Local energies for Rydberg atoms with blockade on a graph of six sites and ten bonds

The bonds ⟨ij⟩ are 1–2, 1–3, 2–3, 2–4, 2–5, 3–4, 3–5, 4–5, 4–6, 5–6. Each atom is 0 or 1 (excited, at energy δ), and bonded atoms are never both excited. Each allowed flip has amplitude −g. Enclose the lowest eigenvalue E₀ for
  (a) g = 1; δ = −1
  (b) g = 1; δ = −6
  (c) g = 1; δ = 0 on sites 1, 6 and −1 elsewhere

Bounds are rounded outwards (lower ones down, upper ones up). Percentages come from the rounded numbers as printed.

(a) No off-diagonal element is positive, so by Perron–Frobenius some ground state is nonnegative and has every symmetry. Up to the site permutations (1 6)(2 4 3 5) and (2 3), the amplitudes (with their weights) are ψ₁ on 000000 (1), ψ₂ on 100000 (2), ψ₃ on 010000 (4), ψ₄ on 100100 (4), ψ₅ on 100001 (1). The weight w counts the configurations that share an amplitude. H is symmetric for the squared norm Σ wψ², and ⟨H⟩ = Σ wψ(Hψ)/Σ wψ². On the amplitudes, H acts as
  (Hψ)₁ = −2ψ₂ − 4ψ₃
  (Hψ)₂ = −ψ₁ − ψ₂ − 2ψ₄ − ψ₅
  (Hψ)₃ = −ψ₁ − ψ₃ − ψ₄
  (Hψ)₄ = −ψ₂ − ψ₃ − 2ψ₄
  (Hψ)₅ = −2ψ₂ − 2ψ₅
The row sums are −6, −5, −3, −4, −4, so E₀ ≥ −6 (Gershgorin).

For any positive ψ, the lowest level is a weighted average of the entry-by-entry ratios Hψ/ψ, as the overlap of ψ with that nonnegative ground state shows. So the least ratio is a lower bound (Barta), while ⟨H⟩ is an upper bound. ψ = (6, 6, 3, 4, 6) gives Hψ = (−24, −26, −13, −17, −24), with ratios of about −4, −4.33, −4.33, −4.25, −4. The least gives E₀ ≥ −13/3 ≥ −4.3334, and ⟨H⟩ = (−144 − 312 − 156 − 272 − 144)/(36 + 72 + 36 + 64 + 36) = −257/61 ≤ −4.2131.

ψ = (17, 18, 9, 12, 16) gives Hψ = (−72, −75, −38, −51, −68), with ratios of about −4.24, −4.17, −4.22, −4.25, −4.25. The least gives E₀ ≥ −17/4 = −4.25, and ⟨H⟩ = (−1224 − 2700 − 1368 − 2448 − 1088)/(289 + 648 + 324 + 576 + 256) = −8828/2093 ≤ −4.2178.

ψ = (51, 53, 27, 36, 48) gives Hψ = (−214, −224, −114, −152, −202), with ratios of about −4.20, −4.23, −4.22, −4.22, −4.21. The least gives E₀ ≥ −224/53 ≥ −4.2265, and ⟨H⟩ = (−10914 − 23744 − 12312 − 21888 − 9696)/(2601 + 5618 + 2916 + 5184 + 2304) ≤ −4.2181.

Hence −4.2265 ≤ E₀ ≤ −4.2181, a gap of 0.38% of the trial energy's depth below the best unsymmetrized configuration (at −2). Numerically (uncertified) E₀ ≈ −4.21814, so the lower bound has over 99% of the slack.

(b) Now
  (Hψ)₁ = −2ψ₂ − 4ψ₃
  (Hψ)₂ = −ψ₁ − 6ψ₂ − 2ψ₄ − ψ₅
  (Hψ)₃ = −ψ₁ − 6ψ₃ − ψ₄
  (Hψ)₄ = −ψ₂ − ψ₃ − 12ψ₄
  (Hψ)₅ = −2ψ₂ − 12ψ₅
The row sums are −6, −10, −8, −14, −14, so E₀ ≥ −14.

ψ = (1, 1, 1, 2, 2) gives Hψ = (−6, −13, −9, −26, −26), with ratios −6, −13, −9, −13, −13. The least gives E₀ ≥ −13, and ⟨H⟩ = (−6 − 26 − 36 − 208 − 52)/(1 + 2 + 4 + 16 + 4) = −328/27 ≤ −12.1481.

ψ = (2, 6, 2, 11, 16) gives Hψ = (−20, −76, −25, −140, −204), with ratios of about −10, −12.67, −12.5, −12.73, −12.75. The least gives E₀ ≥ −51/4 = −12.75, and ⟨H⟩ = (−40 − 912 − 200 − 6160 − 3264)/(4 + 72 + 16 + 484 + 256) = −661/52 ≤ −12.7115.

ψ = (9, 32, 10, 58, 89) gives Hψ = (−104, −406, −127, −738, −1132), with ratios of about −11.56, −12.69, −12.7, −12.72, −12.72. The least gives E₀ ≥ −369/29 ≥ −12.7242, and ⟨H⟩ = (−936 − 25984 − 5080 − 171216 − 100748)/(81 + 2048 + 400 + 13456 + 7921) ≤ −12.7149.

Hence −12.7242 ≤ E₀ ≤ −12.7149, a gap of 1.3% of the trial energy's depth below the best unsymmetrized configuration (at −12). Numerically E₀ ≈ −12.71539, so the lower bound has 95% of the slack.

(c) Now
  (Hψ)₁ = −2ψ₂ − 4ψ₃
  (Hψ)₂ = −ψ₁ − 2ψ₄ − ψ₅
  (Hψ)₃ = −ψ₁ − ψ₃ − ψ₄
  (Hψ)₄ = −ψ₂ − ψ₃ − ψ₄
  (Hψ)₅ = −2ψ₂
The row sums are −6, −4, −3, −3, −2, so E₀ ≥ −6.

ψ = (2, 2, 1, 1, 1) gives Hψ = (−8, −5, −4, −4, −4), with ratios −4, −2.5, −4, −4, −4. The least gives E₀ ≥ −4, and ⟨H⟩ = (−16 − 20 − 16 − 16 − 4)/(4 + 8 + 4 + 4 + 1) = −24/7 ≤ −3.4285.

ψ = (17, 11, 10, 8, 7) gives Hψ = (−62, −40, −35, −29, −22), with ratios of about −3.65, −3.64, −3.5, −3.625, −3.14. The least gives E₀ ≥ −62/17 ≥ −3.6471, and ⟨H⟩ = (−1054 − 880 − 1400 − 928 − 154)/(289 + 242 + 400 + 256 + 49) = −368/103 ≤ −3.5728.

ψ = (82, 53, 47, 39, 30) gives Hψ = (−294, −190, −168, −139, −106), with ratios of about −3.59, −3.58, −3.57, −3.56, −3.53. The least gives E₀ ≥ −147/41 ≥ −3.5854, and ⟨H⟩ = (−24108 − 20140 − 31584 − 21684 − 3180)/(6724 + 5618 + 8836 + 6084 + 900) ≤ −3.5755.

Hence −3.5854 ≤ E₀ ≤ −3.5755, a gap of 0.38% of the trial energy's depth below the best unsymmetrized configuration (at −1). Numerically E₀ ≈ −3.57563, so the lower bound has 99% of the slack.